Two equal rooms joined by one door

The hard box 0 < x < 22, 0 < y < 12 has a thin hard wall at x = 11, open for 1 < y < 11. Bound the lowest levels of the continuum −∇².

Bounds, including those on the lowest level's shift, are rounded outwards (lower ones down, upper ones up). Gaps and the shift come from the printed numbers.

Without the wall, the first levels are 157π²/17424 = 0.08893 and 265π²/17424 = 0.15011. With the door shut, the first is 265π²/17424 = 0.15011. At energy E, the mode sin qy with q = mπ/12 has κ = √(q² − E), and with unit value at the wall and zero at both ends, its slope drops there by D = 2κ coth 11κ.

Weinstein's method lowers the levels by relaxing ψ = 0 on the wall to the single condition ∫gψ dy = 0. Take g = 1 on (0, 0.75), 6 on (0.75, 1), 6 on (11, 11.25) and 1 on (11.25, 12), so that G = ∫g sin qy dy = [1 + 5 cos(3q/4) − 6 cos(q) + 6 cos(11q) − 5 cos(45q/4) − cos(12q)]/q. At E = 0.0919:

m | κ | D | G | G²/D ≤
1 | 0.152843i | −0.03391 | 0.828 | −20.21
3 | 0.7245 | 1.449 | 2.329 | 3.75
5 | 1.2734 | 2.547 | 3.399 | 4.54
7 | 1.8073 | 3.615 | 3.851 | 4.11
9 | 2.3366 | 4.673 | 3.622 | 2.81
11 | 2.864 | 5.728 | 2.790 | 1.36
13 | 3.390 | 6.780 | 1.550 | 0.36
15 | 3.9153 | 7.831 | 0.173 | 0.01
17 | 4.4403 | 8.881 | −1.056 | 0.13
19 | 4.965 | 9.930 | −1.894 | 0.37

The modes that the table skips have G = 0. The later terms add at most 2.69, for a total of at most −0.08. A negative total means that the constraint removes the one level below E, so λ₁ ≥ 0.0919. From above, let ψ solve −∇²ψ = Eψ in each room. Across the door it is piecewise linear, with 0 at the ends and 1 at 1.5, 3 at 6 and 1 at 10.5. Its transform is F = [−2 sin(q) + 14/9 sin(3q/2) + 8/9 sin(6q) + 14/9 sin(21q/2) − 2 sin(11q)]/q². At E = 0.0938:

m | κ | D | F | F²D ≤
1 | 0.158937i | −0.05703 | 15.235 | −13.23
3 | 0.7232 | 1.446 | −1.367 | 2.71
5 | 1.2727 | 2.545 | −0.059 | 0.01
7 | 1.807 | 3.614 | −1.061 | 4.07
9 | 2.336 | 4.672 | −0.564 | 1.49
11 | 2.8635 | 5.727 | −0.579 | 1.92
13 | 3.3896 | 6.779 | −0.082 | 0.05
15 | 3.915 | 7.830 | 0.049 | 0.02
17 | 4.440 | 8.880 | 0.300 | 0.80
19 | 4.965 | 9.930 | 0.236 | 0.56

The modes that the table skips have F = 0. The later terms add at most 1.33, for a total of at most −0.27. This has the sign of ∫|∇ψ|² − Eψ², so λ₁ ≤ 0.0938. With several functions of each kind the sums become matrices, whose negative eigenvalues count the levels. The first row below starts afresh, with a constant g on each piece of wall and a single hat function in each door, and later rows subdivide these, most finely near the wall's tips. Levels that the first row already fixes to within 0.05% are left out.

functions g, ψ | λ₁ | λ₃ | λ₄ | λ₁'s gap/shift | time
2, 1 | 0.0912 to 0.0978 | 0.2543 to 0.2604 | 0.302 to 0.356 | 11% | 0.2 s
6, 5 | 0.0919 to 0.0936 | 0.2549 to 0.2567 | 0.305 to 0.328 | 2.9% | 0.2 s
12, 11 | 0.09207 to 0.09235 | 0.2551 to 0.2555 | 0.3057 to 0.3080 | 0.48% | 0.2 s
26, 23 | 0.092122 to 0.092153 | 0.2551 to 0.2553 | 0.3058 to 0.3062 | 0.053% | 0.4 s

The shift of λ₁ from the shut room is 0.05795 to 0.05799, and the table divides by the first. This shift is also the splitting from the lowest odd state, since that ignores the door.